A colour centre with 14 nuclei, in a field

An electron spin 1/2 has H = 20 Sᶻ + Σ A S·I (model values, MHz) with 6 × ¹³C (I = 1/2, A = 6), 6 × ¹³C (I = 1/2, A = 1), 1 × ¹³C (I = 1/2, A = −15) and 1 × ¹⁵N (I = 1/2, A = −40). Bound the lowest energy E at M = Sᶻ + Σ Iᶻ = −9/2, 1/2 and 5/2.

Bounds are rounded outwards (lower ones down, upper ones up), and the pieces' minima and the coefficients in Hψ/ψ are rounded down. Gains and percentages come from the printed bounds.

A star of bonds has no sign problem, so by Perron–Frobenius each group's total spin K is maximal in the lowest state, K = (3, 3, 1/2, 1/2). Give each a piece A S·K + βSᶻ − μm, with m = Sᶻ + Kᶻ. These sum to H − μM if Σβ = 20 + 3μ, and then E ≥ μM + the sum of their minima. Their lower Breit–Rabi levels are −A/4 − μm − ½√(A²(K+½)² + 2Aβm + β²), or AK/2 ± β/2 − μm in the stretched states m = ±(K+½). With μ = 0, β = (17, 3, 0, 0) gives E ≥ −19.107 − 3.261 − 3.750 − 10.000 = −36.118 at every M.

Barta's bound is E ≥ min Hψ/ψ for any ψ > 0, with the off-diagonal elements made negative. View a group as 2K qubits with n up, and take ψ = Π zⁿ. To the diagonal energy, flip-flops add −Σ|A|z(2K − n)/2 with the electron up, and −Σ|A|n/(2z) with it down.

M = −9/2. The basis state Sᶻ = −1/2, Kᶻ = (0, −3, −1/2, −1/2) gives E ≤ −(20 − 1×3 + 15×1/2 + 40×1/2)/2 = −22.25. With μ = −2.48 the minima are:
  A = 6, β = 20.3, at m = −3/2: −1.5 − 3.72 − ½√(21² − 365.4 + 20.3²) ≥ −16.262
  A = 1, β = 1.3, at m = −7/2 (stretched): 1.5 − 0.65 − 8.68 ≥ −7.830
  A = −15, β = −4.34, at m = −1 (stretched): −3.75 + 2.17 − 2.48 ≥ −4.060
  A = −40, β = −4.7, at m = 0: 10 − ½√(40² + 4.7²) ≥ −10.138
So E ≥ −16.262 − 7.830 − 4.060 − 10.138 + 11.16 = −27.13. With z = (0.95, 0.089, 1, 1), Hψ/ψ is at least:
  electron up, Σn = 2: −31.617 + 5.85n₁ + 0.544n₂, least at (0, 0, 1, 1): −31.617
  electron down, Σn = 3: −13.25 − 6.158n₁ − 6.118n₂, least at (3, 0, 0, 0): −31.724
So E ≥ −31.724 by Barta. Diagonalizing 20 states certifies [−27.0182, −27.0181], with ⟨Kᶻ⟩ ≈ (−0.48, −2.97, −0.39, −0.35).

M = 1/2. The basis state Sᶻ = −1/2, Kᶻ = (3, −1, −1/2, −1/2) gives E ≤ −(20 + 6×3 − 1×1 + 15×1/2 + 40×1/2)/2 = −32.25. With μ = −0.6 the minima are:
  A = 6, β = 13.03, at m = 5/2: −1.5 + 1.5 − ½√(21² + 390.9 + 13.03²) ≥ −15.825
  A = 1, β = 7.51, at m = −3/2: −0.25 − 0.9 − ½√(3.5² − 22.53 + 7.51²) ≥ −4.546
  A = −15, β = −1.16, at m = 0: 3.75 − ½√(15² + 1.16²) ≥ −3.773
  A = −40, β = −1.18, at m = −1 (stretched): −10 + 0.59 − 0.6 ≥ −10.010
So E ≥ −15.825 − 4.546 − 3.773 − 10.010 − 0.3 = −34.454. With z = (1.7, 2.4, 1, 1), Hψ/ψ is at least:
  electron up, Σn = 7: −52.05 + 8.1n₁ + 1.7n₂, least at (0, 5, 1, 1): −43.55
  electron down, Σn = 8: −13.25 − 4.765n₁ − 0.709n₂, least at (6, 2, 0, 0): −43.258
So E ≥ −43.55 by Barta. Diagonalizing 50 states certifies [−33.8032, −33.8031], with ⟨Kᶻ⟩ ≈ (2.83, −0.95, −0.47, −0.46).

M = 5/2. The basis state Sᶻ = −1/2, Kᶻ = (3, 1, −1/2, −1/2) gives E ≤ −(20 + 6×3 + 1×1 + 15×1/2 + 40×1/2)/2 = −33.25. With μ = −0.4 the minima are:
  A = 6, β = 14, at m = 5/2: −1.5 + 1 − ½√(21² + 420 + 14²) ≥ −16.756
  A = 1, β = 6.37, at m = 1/2: −0.25 + 0.2 − ½√(3.5² + 6.37 + 6.37²) ≥ −3.897
  A = −15, β = −0.78, at m = 0: 3.75 − ½√(15² + 0.78²) ≥ −3.761
  A = −40, β = −0.79, at m = −1 (stretched): −10 + 0.395 − 0.4 ≥ −10.005
So E ≥ −16.756 − 3.897 − 3.761 − 10.005 − 1 = −35.419. With z = (2.2, 18, 1, 1), Hψ/ψ is at least:
  electron up, Σn = 9: −107.85 + 9.6n₁ + 9.5n₂, least at (1, 6, 1, 1): −41.25
  electron down, Σn = 10: −13.25 − 4.364n₁ − 0.528n₂, least at (6, 4, 0, 0): −41.546
So E ≥ −41.546 by Barta. Diagonalizing 36 states certifies [−34.7186, −34.7185], with ⟨Kᶻ⟩ ≈ (2.87, 1.03, −0.47, −0.47).

Each bound's distance from the upper end of E's enclosure, relative to that end's gain below the basis state. The last two bounds optimize a log ψ that is quadratic in the n's:
M | gain | pieces | Barta | quadratic, lower | quadratic, upper
−9/2 | 4.7681 | 2.3% | 98.7% | −27.058 (0.84%) | −27.0178 (<0.01%)
1/2 | 1.5531 | 42% | 628% | −34.26 (29%) | −33.7951 (0.52%)
5/2 | 1.4685 | 48% | 465% | −35.08 (25%) | −34.7129 (0.38%)